The Neumann gap of a polyomino of 14 squares

· A B C · ·
· D E F G H
I J K L · ·
M · N · · ·

With ∂ψ/∂n = 0 on the boundary of these 14 unit squares, the continuum −∇² has λ₁ = 0. Bound λ₂. Does the Payne–Weinberger bound for convex regions survive?

Bounds are rounded outwards (lower ones down, upper ones up). Widths come from the printed bounds.

Let m be the mean of ψ on a square. Over adjacent pairs, Σ(m − m′)² ≤ ∫|∇ψ|², and the variance within the squares is at most ∫|∇ψ|²/π². Adding the variances between and within them gives 1/λ₂ ≤ 1/a + 1/π², where a is the gap of the squares' graph Laplacian.

Dropping AD, CF, JK and KL leaves a tree. Join every pair of squares by its path. By Cauchy–Schwarz, 14/a is at most the largest total length of the paths through one link.

link | smaller side | sizes | each side's summed distances to it | total length
DE | DIJM | 4, 10 | 6, 16 | 4×10 + 10×6 + 4×16 = 164
EF | FGHL | 4, 10 | 4, 18 | 4×10 + 10×4 + 4×18 = 152
DJ | IJM | 3, 11 | 3, 26 | 3×11 + 11×3 + 3×26 = 144
BE | ABC | 3, 11 | 2, 21 | 3×11 + 11×2 + 3×21 = 118
IJ | IM | 2, 12 | 1, 37 | 2×12 + 12×1 + 2×37 = 110
FG | GH | 2, 12 | 1, 29 | 2×12 + 12×1 + 2×29 = 94
EK | KN | 2, 12 | 1, 23 | 2×12 + 12×1 + 2×23 = 82
IM | M | 1, 13 | 0, 49 | 13 + 49 = 62
GH | H | 1, 13 | 0, 41 | 13 + 41 = 54
KN | N | 1, 13 | 0, 35 | 13 + 35 = 48
AB | A | 1, 13 | 0, 33 | 13 + 33 = 46
BC | C | 1, 13 | 0, 33 | 13 + 33 = 46
FL | L | 1, 13 | 0, 31 | 13 + 31 = 44

So a ≥ 7/82 and λ₂ ≥ 0.0846. The full Laplacian has the diagonal (2, 3, 2, 3, 4, 4, 2, 1, 2, 3, 4, 2, 1, 1). With 0.243 taken off it, the pivots are 1.76, 2.19, 1.30, 1.99, 2.22, 1.97, 1.25, −0.043, 1.76, 2.43, 4.69, 3.34, 0.0038, 0.126. Only H's is negative, so a > 0.243 and λ₂ ≥ 0.237. From above, try a bilinear ψ with these corner values:

  ·  −2   0   5   7   ·   ·
  ·  −3  −1   4  10  20  24
−18 −11  −4   2   9  20  24
−20 −17  −5   0   4   ·   ·
−21 −22  −2  −3   ·   ·   ·

Summed from A to N, ∫|∇ψ|² = (30 + 156 + 118 + 328 + 220 + 268 + 664 + 96 + 262 + 640 + 196 + 264 + 76 + 60)/6 = 563, ∫ψ² = (96 + 222 + 1576 + 970 + 112 + 1540 + 8164 + 17472 + 9928 + 3394 + 208 + 636 + 14434 + 246)/36 = 9833/6 and ∫ψ = −3/4. Without its mean, ψ gives λ₂ ≤ 0.344. On triangles of diameter h, Crouzeix–Raviart elements with Liu's correction, and conforming linear ones, give these lower and upper bounds:

h | edges | lower | upper | width/upper | time
1 | 95 | 0.270 | 0.346 | 22% | 9 ms
1/2 | 358 | 0.289 | 0.319 | 9.4% | 20 ms
1/4 | 1388 | 0.297 | 0.310 | 4.2% | 40 ms
1/8 | 5464 | 0.3011 | 0.3056 | 1.5% | 0.3 s (also bounding λ₃ to λ₆)

The farthest corners are 6 apart across and 3 in height. For a convex region, Payne and Weinberger would give λ₂ ≥ π²/45 = 0.219. Here it happens to hold, since λ₂ ≥ 0.3011.